Closed-form bounds for an acyclic C₁₄H₁₆ hydrocarbon in the Hubbard model

The molecule is C₁₄H₁₆, with the SMILES C=CC=CC(=C)C(=C)C(=C)C=CC=C. Its 14 carbons, numbered in that order, have one π orbital each, and the 13 bonds are 1–2–3–4–5–6, 7–8, 9–10, 11–12–13–14, 5–7, 7–9 and 9–11. The Hamiltonian is H = −t Σ hᵢⱼ + U Σ nᵢ↑nᵢ↓, where hᵢⱼ = Σσ (c†ᵢσ cⱼσ + h.c.) hops along a bond. Here t = 1 and U = 2, so energies are in units of t.

We bracket E₀, the lowest energy of this finite lattice model with 14 π electrons, from the bond graph and its spectrum. Working figures are rounded, while bounds come from interval arithmetic.

Bounds are rounded outwards (lower ones down, upper ones up), and working figures to the nearest. Gaps and percentages come from the printed bounds.

The graph is bipartite, with the seven atoms 1, 3, 5, 8, 9, 12 and 14 on one sublattice and seven on the other, so by Lieb's theorem the ground state has spin 0. Its adjacency matrix A has no zero eigenvalues, and the eigenvalues are ±x, where y = x² solves y⁷ − 13y⁶ + 63y⁵ − 143y⁴ + 156y³ − 76y² + 15y − 1 = 0. So x = 2.2120, 1.8019, 1.5462, 1.2470, 0.7515, 0.4450 and 0.3891. Dropping the repulsion gives E₀ ≥ −2Σx ≥ −16.786.

At half filling the repulsion equals Σ(nᵢ − 1)². Give each atom all of its repulsion and half of each hop. Its d neighbours act as one orbital with hopping √d/2, so that star's lowest energy is 0.5 − √(0.25 + d). With five of degree 1, six of degree 2 and three of degree 3, E₀ ≥ −5×0.6181 − 6×1.0000 − 3×1.3028 = −12.9989.

Langer and Mattis's bound splits H − 7 by spin, into two copies of Tσ + 0.5Σsᵢ(nᵢσ − ½), where Tσ is one spin's hopping and sᵢ = 2nᵢ,−σ − 1 = ±1 is conserved. With s the diagonal matrix of those signs, each is at least −½tr√(A² + 0.25 − 0.5(As + sA)). Changing sign on one sublattice reverses only the last term, so by concavity it can be dropped:
E₀ ≥ 7 − tr√(A² + 0.25) ≈ 7 − 2(2.2678 + 1.8700 + 1.6250 + 1.3435 + 0.9026 + 0.6693 + 0.6336) = −11.6236, and the certified bound is E₀ ≥ −11.624.

For upper bounds, let the two spins fill the negative levels of −A with opposite staggered potentials ±Δ. At Δ = 0.4, with ω = √(x² + Δ²), each eigenvalue ±x contributes −x²/ω to the hopping energy and Δ/ω to the total staggered moment.

x | eigenvalues | ω | x²/ω | Δ/ω
2.2120 | 2 | 2.248 | 2.177 | 0.178
1.8019 | 2 | 1.846 | 1.759 | 0.217
1.5462 | 2 | 1.597 | 1.497 | 0.250
1.2470 | 2 | 1.310 | 1.187 | 0.305
0.7515 | 2 | 0.851 | 0.664 | 0.470
0.4450 | 2 | 0.598 | 0.331 | 0.669
0.3891 | 2 | 0.558 | 0.271 | 0.717

The hopping energy is −15.772, and the moment per atom is m = 0.4009. Each atom's double occupancy is (1 − mᵢ²)/4, and uneven moments only lower the total, so this spin-density wave's repulsion is at most 7(1 − m²) ≈ 5.875, and E₀ ≤ −9.896. A self-consistent unrestricted determinant reaches −9.973, with |n↑ − n↓| = 0.62 (6, 10), 0.57 (8), 0.52 (1, 14), 0.39 (4, 11), 0.37 (3, 12), 0.31 (2, 13), 0.30 (7) and 0.29 (5, 9) on the atoms in brackets.

The free determinant Φ can also be mixed with Σ(nᵢ↑ − ½)(nᵢ↓ − ½)Φ. Φ's bond orders pᵢⱼ = (sign A)ᵢⱼ are 0.873 (1–2), 0.480 (2–3), 0.797 (3–4), 0.446 (4–5), 0.806 (5–6), 0.374 (5–7) and 0.842 (7–8) up to symmetry. Before rounding, they have Σp⁴ = 3.671 over all pairs and Σp³ = 4.490 over bonds. By Wick's theorem the new state has norm² v = (14 + 2×3.671)/16 = 1.334, and lies (16.785 + 2×4.490)/(4v) = 4.829 above Φ. This two-state mixture has about −9.785 + 2.4145 − √(2.4145² + 4v), and gives E₀ ≤ −10.712.

With the two-state mixture, −11.624 ≤ E₀ ≤ −10.712, a gap of 8.5% of that state's binding energy from separate atoms. Redoing the closed-form constructions at other U, with Δ retuned (to 0, the free determinant, for U ≤ 1), gives:

U | E₀ ≥ | ≤ spin-density wave | ≤ two-state mixture | gap to the best of these
0.5 | −15.169 | −15.035 | −15.103 | 0.44%
1 | −13.797 | −13.285 | −13.547 | 1.8%
4 | −8.694 | −5.976 | −5.583 | 45%
8 | −5.564 | −3.178 | 4.080 | 75%
16 | −3.100 | −1.615 | 22.993 | 92%